Counting the bound states of the Gaussian well

In the continuum in three dimensions, H = −∇² + V(r) (ħ = 1, mass ½), with V(r) = −100e^(−r²). For E = 0, −20 and −44, limit the number N(ℓ) of levels below E with angular momentum ℓ, and the total Σ(2ℓ + 1)N(ℓ).

Limits and their constants are rounded outwards to the digits shown (lower ones down, upper ones up), before being turned into whole counts. The tables' limits and the percentages come from the printed numbers.

In t = ln r, N(ℓ) counts the levels of −d²/dt² − q below −λ², where λ = ℓ + ½ and q = r²(E − V). At E = 0, q = 100r²e^(−r²), which peaks at r ≈ 1.0. As q ≤ 36.79 ≤ 6.5², only ℓ ≤ 5 can count (Hardy). Each nodal interval needs its own share of ∫q₊^p dt, where q₊ = max(q, 0) (Bargmann for p = 1, otherwise Glaser–Martin–Grosse–Thirring):
∫q₊ dt = 50, times 1/2, gives N ≤ 25.00/λ
∫q₊² dt = 1250, times 3/16, gives N ≤ 234.4/λ³
∫q₊⁴ dt = 1171875, times 945/8192, gives N ≤ 135200/λ⁷
∫√q₊ dt = 5√2 √π ≈ 12.533, times 2/π, gives N ≤ 7.98, as V is monotonic (Calogero–Cohn)
Solvable wells in t, with y ∝ r^b, give both limits. Morse's c + A(2y − y²) has ⌈(√A − √(λ² − c))/|b| − ½⌉ levels. Pöschl and Teller's c + Ay/(1 + y)² has ⌈(√(A + b²/4) − 2√(λ² − c))/b − ½⌉ levels. A negative count means none. Interval arithmetic proves:
(a) Aimed at ℓ = 4, y = r^(2/3) allows q ≥ −94.22 + 130(2y − y²), so N ≥ ⌈16.602 − 3√(λ² + 94.22)/2⌉.
(b) Aimed at ℓ = 0, y = (r/1.1)^(3/2) allows q ≥ −1.38 + 35(2y − y²), so N ≥ ⌈3.444 − 2√(λ² + 1.38)/3⌉.
(c) Aimed at ℓ = 4, y = (r/0.97)³ allows q ≤ 6.35 + 124y/(1 + y)², so N ≤ ⌈3.246 − 2√(λ² − 6.35)/3⌉ for λ² > 6.35.
(d) Aimed at ℓ = 0, y = (r/0.83)^(5/2) allows q ≤ 0.16 + 168y/(1 + y)², so N ≤ ⌈4.709 − 4√(λ² − 0.16)/5⌉.
The table has the three integral limits that depend on λ, which are to be rounded down, and the lettered ones, which are to be rounded up. Then come the range that all the limits prove, Calogero and Cohn's included, and the true N from a validated node count.
ℓ | p=1 | p=2 | p=4 | (a) | (b) | (c) | (d) | proved | N
0 | 50.0 | 1880 | 17400000 | 2.02 | 2.59 | none | 4.47 | 3–5 | 4
1 | 16.7 | 69.5 | 7920 | 1.86 | 2.17 | none | 3.56 | 3–4 | 3
2 | 10.0 | 15.1 | 222 | 1.56 | 1.60 | none | 2.74 | 2–3 | 2
3 | 7.15 | 5.47 | 21.1 | 1.12 | 0.98 | 1.63 | 1.93 | 2 | 2
4 | 5.56 | 2.58 | 3.62 | 0.55 | 0.34 | 0.77 | 1.13 | 1 | 1
5 | 4.55 | 1.41 | 0.89 | −0.14 | −0.31 | −0.01 | 0.33 | 0 | 0
The total, 46, is bracketed by 3 + 9 + 10 + 14 + 9 = 45 and 5 + 12 + 15 + 14 + 9 = 55. For ℓ ≤ 5, Bargmann alone allows 286, and all the integrals 116. Numerically, as λ rises from ½, N drops at λ ≈ 0.954, 2.478, 3.951 and 5.387. These have Σλ ≈ 12.770 and Σλ³ ≈ 234.09, which are 51% and 99.9% of their Lieb–Thirring limits, 25.00 and 234.4.

At E = −20, q = 20r²(5e^(−r²) − 1), which peaks at r ≈ 0.79 and vanishes at 1.27. As q ≤ 20.96 ≤ 5.5², only ℓ ≤ 4 can count. The integrals are about 23.906, 341.86, 104470 and 7.9545, so N ≤ 11.96/λ, 64.10/λ³, 12060/λ⁷ and 5.07.
(a) Aimed at ℓ = 3, y = (r/0.79)^(5/4) allows q ≥ −13.25 + 34(2y − y²), so N ≥ ⌈4.164 − 4√(λ² + 13.25)/5⌉.
(b) Aimed at ℓ = 0, y = (r/0.79)² allows q ≥ −0.05 + 21(2y − y²), so N ≥ ⌈1.791 − √(λ² + 0.05)/2⌉.
(c) Aimed at ℓ = 3, y = (r/0.76)⁴ allows q ≤ 6.64 + 60y/(1 + y)², so N ≤ ⌈1.500 − √(λ² − 6.64)/2⌉ for λ² > 6.64.
(d) Aimed at ℓ = 0, y = (r/0.7)^(5/2) allows q ≤ 0.13 + 88y/(1 + y)², so N ≤ ⌈3.286 − 4√(λ² − 0.13)/5⌉.
ℓ | p=1 | p=2 | p=4 | (a) | (b) | (c) | (d) | proved | N
0 | 23.92 | 513 | 1550000 | 1.22 | 1.51 | none | 3.01 | 2–4 | 2
1 | 7.98 | 18.993 | 706 | 1.01 | 1.03 | none | 2.13 | 2–3 | 2
2 | 4.79 | 4.11 | 19.8 | 0.63 | 0.53 | none | 1.31 | 1–2 | 1
3 | 3.42 | 1.50 | 1.88 | 0.12 | 0.03 | 0.32 | 0.51 | 1 | 1
4 | 2.66 | 0.71 | 0.33 | −0.47 | −0.47 | −0.34 | −0.30 | 0 | 0
The total, 20, is bracketed by 2 + 6 + 5 + 7 = 20 and 4 + 9 + 10 + 7 = 30.

At E = −44, q = 100r²e^(−r²) − 44r², which peaks at r ≈ 0.60 and vanishes at 0.906. As q ≤ 9.28 ≤ 3.5², only ℓ ≤ 2 can count. The integrals are about 9.9384, 62.284, 3708.3 and 5.0403, so N ≤ 4.970/λ, 11.68/λ³, 427.8/λ⁷ and 3.21.
(a) Aimed at ℓ = 0, y = (r/0.6)² allows q ≥ 9.2(2y − y²), so N ≥ ⌈1.016 − λ/2⌉.
(b) Aimed at ℓ = 2, y = (r/0.58)⁴ allows q ≤ 2.75 + 26.8y/(1 + y)², so N ≤ ⌈0.888 − √(λ² − 2.75)/2⌉ for λ² > 2.75.
(c) Aimed at ℓ = 0, y = (r/0.49)³ allows q ≤ 0.19 + 44y/(1 + y)², so N ≤ ⌈1.767 − 2√(λ² − 0.19)/3⌉.
ℓ | p=1 | p=2 | p=4 | (a) | (b) | (c) | proved | N
0 | 9.94 | 93.5 | 54800 | 0.76 | none | 1.61 | 1–2 | 1
1 | 3.32 | 3.47 | 25.1 | 0.26 | none | 0.82 | 1 | 1
2 | 1.99 | 0.75 | 0.71 | −0.24 | −0.04 | 0.13 | 0 | 0
The total, 4, is bracketed by 1 + 3 = 4 and 2 + 3 = 5.